Replacing the long-range repulsion in an acyclic C₁₀H₁₂ non-Kekulé diradical by a short-range lower bound

The molecule is C₁₀H₁₂, with the SMILES [CH2]C(=C)C=CC=CC([CH2])=C. Its 10 carbons, numbered in that order, have one π orbital each, and the nine bonds are 1–2–3, 4–5–6–7–8–9, 2–4 and 8–10. The Hamiltonian is H = −t Σ hᵢⱼ + U Σ nᵢ↑nᵢ↓ + Σ Vᵢⱼ(nᵢ − 1)(nⱼ − 1), where hᵢⱼ = Σσ (c†ᵢσ cⱼσ + h.c.) hops along a bond. Here t = 2.4 eV and U = 11.26 eV. The geometry is idealized as flat, with bonds of 1.4 Å and 120° angles; 1–2–4–5, 2–4–5–6, 4–5–6–7, 5–6–7–8 and 6–7–8–10 are trans. The last sum has each pair of atoms once. At r Å apart, Vᵢⱼ is Ohno's form U/√(1 + (Ur/14.4)²) rounded to 0.01 eV, which at the shortest distances gives 7.59 eV at 1.40 Å, 5.25 eV at 2.425 Å and 4.68 eV at 2.80 Å.

E₀ is the lowest energy of this finite Pariser–Parr–Pople model with 10 π electrons. How much of the repulsion can a short-range model keep, while staying below it as an operator?

Bounds are rounded outwards (lower ones down, upper ones up), and the uniform repulsion W is rounded down. Errors come from the printed numbers.

Up to one-body terms the repulsion is ½Σᵢⱼ Vᵢⱼnᵢnⱼ, with Vᵢᵢ = U. Its rows for inequivalent atoms are:
atom 1: 11.26, 7.59, 5.25, 5.25, 3.67, 2.87, 2.31, 1.95, 1.92, 1.67
atom 2: 7.59, 11.26, 7.59, 7.59, 5.25, 3.67, 2.87, 2.31, 2.20, 1.95
atom 3: 5.25, 7.59, 11.26, 5.25, 4.68, 3.28, 2.77, 2.20, 2.02, 1.92
atom 4: 5.25, 7.59, 5.25, 11.26, 7.59, 5.25, 3.67, 2.87, 2.77, 2.31
atom 5: 3.67, 5.25, 4.68, 7.59, 11.26, 7.59, 5.25, 3.67, 3.28, 2.87

Put xᵢ = nᵢ − 1, so that Σxᵢ = 0; all eigenvalues below are on such neutral vectors. If V − W is positive semidefinite on them, dropping ½x·(V − W)x can only lower the energy. This is Onsager's argument, and it leaves the repulsion W and a one-body potential. The simpler model's ground state, tried in the full H, also gives an upper bound. A uniform on-site W can be as large as V's least eigenvalue, 2.070 eV, whose charge pattern is (0.14, −0.45, 0.21, 0.35, −0.33, 0.33, −0.35, 0.45, −0.21, −0.14). With W = 2.06 eV, the dropped term's mean in H's numerical ground state is spread over V's eigenvectors as follows.

eigenvalue v | ⟨x²⟩ along it | ½(v − 2.06)⟨x²⟩
2.070 | 0.6723 | 0.003
2.192 | 0.5936 | 0.039
2.782 | 0.5149 | 0.186
3.968 | 0.4719 | 0.450
5.887 | 0.2461 | 0.471
6.112 | 0.2002 | 0.406
6.158 | 0.2416 | 0.495
11.282 | 0.1031 | 0.475
21.918 | 0.0396 | 0.393

A small semidefinite program then chooses, for each of three ranges, a W that is positive semidefinite on neutral vectors and makes that mean nearly least, and V − W ⪰ 0 is checked exactly after rounding. The table has one entry of each symmetry class where some W isn't 0.

atom or pair | V | W on-site | W up to one bond | W up to two bonds
1 | 11.26 | 5.90 | 4.70 | 8.85
2 | 11.26 | 0.21 | 4.61 | 7.78
3 | 11.26 | 4.78 | 6.21 | 6.99
4 | 11.26 | 3.15 | 4.31 | 6.96
5 | 11.26 | 1.62 | 3.36 | 4.84
1–2 | 7.59 | 0 | 1.46 | 4.80
2–3 | 7.59 | 0 | 1.82 | 3.90
2–4 | 7.59 | 0 | 1.49 | 3.87
4–5 | 7.59 | 0 | 0.96 | 2.38
5–6 | 7.59 | 0 | 0.91 | 2.06
1–3 | 5.25 | 0 | 0 | 2.05
1–4 | 5.25 | 0 | 0 | 2.33
2–5 | 5.25 | 0 | 0 | 0.70
3–4 | 5.25 | 0 | 0 | 1.40
4–6 | 5.25 | 0 | 0 | 0.67

Each interacting model's energy is certified by Barta's inequality in Lieb's cone of spin-reflection-positive states, in about 0.2 s. The best determinant found, which breaks spin symmetry with |n↑ − n↓| up to 0.72, gives −17.550 eV, which is 1.066 eV above the last row's upper bound. Errors are measured from that bound, as shares of this correlation energy.

W | largest eigenvalue of V − W | dropped term's mean in H's state | Σ⟨nᵢ↑nᵢ↓⟩ in the simpler model | E₀ ≥ | E₀ ≤ | lower bound's error
none (Hartree) | 21.92 | 6.095 | degenerate | −26.372 | – | 728%
uniform on-site | 19.86 | 2.918 | 1.89 | −22.109 | −17.850 | 328%
on-site | 19.04 | 2.043 | 1.73 | −21.013 | −18.133 | 225%
up to one bond | 14.43 | 1.065 | 1.67 | −19.815 | −18.449 | 112%
up to two bonds | 5.41 | 0.378 | 1.58 | −19.015 | −18.594 | 37%
all of V | 0.00 | 0.000 | 1.54 | −18.617 | −18.616 | –

Cutting V off in the fluctuations x, while keeping the one-body potential, isn't safe. Taking U alone or U and the bonds' Vᵢⱼ as W leaves least eigenvalues of −9.19 and −10.12 eV in V − W, and gives energies of about −10.770 and −20.330 eV, the first of which is above E₀.